Sums of squares for a spin-½ chain with XXZ, ZX and Z terms

Each site n ∈ ℤ has a spin ½, with Pauli matrices Xₙ, Yₙ, Zₙ, and

H = Σₙ [XₙXₙ₊₁Zₙ₊₂ + ZₙXₙ₊₁ + 0.75 Zₙ].

Bound the ground-state energy per site, e, by writing H as a constant plus squares.

Bounds are rounded outwards (lower ones down, upper ones up), but values after ≈ are rounded to the nearest. Gaps come from the printed numbers.

Term by term, e ≥ −2.75. Anticommuting terms do better: (X₁X₂Z₃ + Z₁X₂ + 0.75Z₂)² = 2.5625, so e ≥ −√2.5625 ≥ −1.601.

A square A†A has a nonnegative mean, and a Pauli string's lies in [−1, 1]. Write ≃ for equality once summed over translates.
A = Y₂X₃ + 2iZ₂X₃ − iX₁X₂Z₃ − iX₃X₄Z₅ has A†A = 7 − 4X₂ − 4X₁Y₂Y₃ − 4Z₂X₄Z₅ ≃ 7 − 4X₁ − 4X₁Y₂Y₃ − 4Z₁X₃Z₄.
B = 6 + 3Z₂ + 3Z₁X₂ + Z₂X₃ + 3X₁X₂Z₃ + X₂X₃Z₄ has B†B = 65 + 36Z₂ + 6X₃ + 36Z₁X₂ + 12Z₂X₃ + 36X₁X₂Z₃ + 6X₁Y₂Y₃ + 12X₂X₃Z₄ + 6Z₁X₃Z₄ ≃ 65 + 6X₁ + 36Z₁ + 48Z₁X₂ + 48X₁X₂Z₃ + 6X₁Y₂Y₃ + 6Z₁X₃Z₄.
The summand of H is then ≃ (1/32) A†A + (1/48) B†B − 151/96, so e ≥ −151/96 ≈ −1.5729.

Matrix-product states of bond dimension χ give e ≤ −1.443 (χ = 2), −1.4524 (χ = 4) and −1.4525 (χ = 8 to 32). From its unrounded means, the best has ⟨A†A⟩ = 1.9 and ⟨B†B⟩ = 2.95. With their weights these contribute 0.059 + 0.061 = 0.120, which up to rounding is its excess over −151/96. The best product state found has −1.3876, which puts the correlation energy at about 0.0649. Gaps to −1.4525 below are fractions of that.

A semidefinite program finds the best squares built from all strings, of limited length, in a window of sites, with leftover terms of H bounded by their size:

most factors | most sites spanned | window | strings | e ≥ | gap | time
1 | 1 | 4 | 13 | −2.212 | 12× | 0.01 s
1 | 1 | 12 | 37 | −2.208 | 12× | 0.02 s
2 | 2 | 4 | 40 | −1.507 | 84% | 0.02 s
2 | 2 | 10 | 112 | −1.481 | 44% | 0.3 s
2 | 3 | 6 | 100 | −1.4597 | 11% | 0.2 s
3 | 3 | 4 | 112 | −1.470 | 27% | 0.2 s
3 | 3 | 6 | 208 | −1.4556 | 4.8% | 2 s
2 | 3 | 10 | 184 | −1.4564 | 6.0% | 2 s

So −1.4556 ≤ e ≤ −1.4525. The lower bound comes from the row (3, 3, 6), by a separate certificate that is not printed. The row (2, 3, 6) falls from −1.4597 to −1.463 when the squares may not use Xₙ anywhere, −1.4626 without XₙZₙ₊₁, −1.4616 without Yₙ, −1.4615 without Zₙ, −1.4612 without XₙYₙ₊₁, −1.4611 without YₙZₙ₊₁, −1.4607 without XₙXₙ₊₁ and −1.4603 without ZₙXₙ₊₁. Other strings, which it uses no more than these, were not tested.

uncertified mean | best row's optimum | trial state
XₙXₙ₊₁Zₙ₊₂ | −0.404 | −0.397
ZₙXₙ₊₁ | −0.570 | −0.567
Zₙ | −0.643 | −0.652
Xₙ | 0.687 | 0.689
XₙYₙ₊₁Yₙ₊₂ | 0.185 | 0.174
ZₙXₙ₊₂Zₙ₊₃ | 0.427 | 0.415